Certified bond orders and spin densities of the dication of calicene in the extended Hubbard model

The neutral parent is C₈H₆, with the SMILES C1=CC(=C2C=C2)C=C1. Its eight carbons, numbered in that order, have one π orbital each, and the nine bonds are 1–2–3–4–5–6, 7–8, 1–8, 3–7 and 4–6. The Hamiltonian is H = −t Σ hᵢⱼ + U Σ nᵢ↑nᵢ↓ + V Σ (nᵢ − 1)(nⱼ − 1), where hᵢⱼ = Σσ (c†ᵢσ cⱼσ + h.c.) hops along a bond. Here t = 1, U = 6 and V = 1 on the bonds, so energies are in units of t.

Consider the lowest state of this finite lattice model with six π electrons and total spin S = Sᶻ = 1, or the equal mixture if there are several. We bound its expectation values of 12 local operators X, such as h₅₆, Sᶻ₁, n₁↑n₁↓ and S₅·S₆. A bond's order is ⟨hᵢⱼ⟩/2.

Bounds are rounded outwards (lower ones down, upper ones up, after a tiny safety margin that can shift even round values). Ratios and percentages come from the printed numbers.

The Hückel levels are −2.359, −1.816, −0.677, −0.618, 0.871, 1, 1.618 and 1.980, so six free electrons close a shell below a gap of 0.059. Atom by atom, the frontier orbitals are (0.48, −0.16, −0.59, −0.09, 0.26, 0.26, −0.16, 0.48) at −0.677 and (0.37, 0.60, 0, 0, 0, 0, −0.60, −0.37) at −0.618. A Lanczos vector of spin 1 over 1960 determinants shows that the lowest triplet has ⟨H⟩ ≤ −6.6277, against −5.4153 for the best determinant found, a correlation energy of 1.2124. So that triplet's ⟨X⟩ lies between the least and greatest values over all moments that obey its ceiling on ⟨H⟩, make ⟨A†B⟩ a positive semidefinite matrix, and have ⟨A†Z⟩ = 0 for Z = Σnᵢ − 6 and the total Sᶻ − 1 and S⁺. They are also invariant under the four permutations of the atoms that preserve H. A and B run over 1, cᵢσ, nᵢ, nᵢ↑nᵢ↓, cᵢ↑cᵢ↓ and the spins Sᵢ and the families below, together with adjoints, spin-rotated images and i ↔ j.

level | added | moments | ⟨H⟩ ≥ | room under the ceiling | room/correlation energy | seconds for all X
1 | nᵢ↓cᵢ↑ on the 8 atoms | 266 | −8.0785 | 1.4508 | 120% | 3.0
2 | c†c and cc on all 28 pairs (the D, Q and G conditions) | 1278 | −6.8416 | 0.2139 | 18% | 96
3 | Sᶻᵢcⱼ↑ + S⁻ᵢcⱼ↓ on the 9 bonds; nᵢcⱼ↑ on the 9 bonds | 1811 | −6.7417 | 0.1140 | 9.4% | 150
4 | stationarity conditions, ⟨[H, A†B]⟩ = 0, true of any eigenstate, for A and B of the form cᵢ↑ or nᵢ↓cᵢ↑ | 1863 | −6.7343 | 0.1066 | 8.8% | 160

Each end of each interval on ⟨X⟩ has its own verified certificate.

X | free electrons | level 1 | level 2 | level 3 | level 4 | symmetry-averaged trial state
h₁₂ | 1.087 | [−0.14, 1.60] | [0.54, 1.14] | [0.645, 1.080] | [0.714, 0.992] | 0.877
h₁₈ | 1.039 | [−0.68, 1.84] | [0.34, 1.28] | [0.480, 1.177] | [0.593, 1.051] | 0.837
h₂₃ | 0.962 | [−0.22, 1.41] | [0.43, 1.14] | [0.561, 1.086] | [0.629, 1.008] | 0.847
h₃₄ | 0.787 | [−0.73, 1.78] | [0.13, 1.09] | [0.285, 0.967] | [0.377, 0.819] | 0.566
h₅₆ | 1.299 | [−0.56, 1.87] | [0.71, 1.45] | [0.865, 1.380] | [0.944, 1.218] | 1.183
h₅₆ − h₃₄ | 0.512 | [−1.70, 2.10] | [−0.09, 1.10] | [0.080, 0.931] | [0.242, 0.799] | 0.617
Sᶻ₁ | 0.185 | [−0.27, 0.49] | [0.02, 0.37] | [0.064, 0.333] | [0.087, 0.303] | 0.209
Sᶻ₄ | 0.004 | [−0.31, 0.50] | [−0.19, 0.23] | [−0.142, 0.162] | [−0.076, 0.089] | −0.008
n₁↑n₁↓ | 0.124 | [−0.01, 0.24] | [0.000, 0.094] | [0.005, 0.080] | [0.016, 0.055] | 0.036
n₃↑n₃↓ | 0.146 | [−0.01, 0.47] | [0.000, 0.171] | [0.009, 0.143] | [0.027, 0.095] | 0.061
S₃·S₄ | −0.057 | [−0.71, 0.71] | [−0.33, 0.10] | [−0.245, 0.058] | [−0.214, 0.050] | −0.058
S₅·S₆ | −0.156 | [−0.74, 0.74] | [−0.43, −0.05] | [−0.382, −0.098] | [−0.312, −0.134] | −0.241

Level 2 proves that the interaction lowers ⟨n₁↑n₁↓⟩. Level 3 proves that bond 5–6 has a higher order than 3–4. No level proves that the interaction lowers ⟨S₅·S₆⟩ or that the spin density on atom 4 is negative, as in the trial state. Subtracting level 4's intervals of h₅₆ and h₃₄ would give [0.125, 0.841], 1.29 times as wide as bounding the difference itself. Stationarity narrows the intervals by 13% for S₃·S₄ up to 49% for n₃↑n₃↓.

A worse trial state raises the ceiling. At level 3 the interval for h₃₄ then grows like this:

ceiling raised by | room | interval | width/√room
0 | 0.1140 | [0.285, 0.967] | 2.0
0.1 | 0.2140 | [0.150, 1.086] | 2.0
0.3 | 0.4140 | [−0.059, 1.251] | 2.0
2 | 2.1140 | [−0.992, 1.861] | 2.0

From the first row to the third, the width goes as the room to the power 0.51, near the ½ expected if the least energy at fixed ⟨X⟩ is quadratic in ⟨X⟩.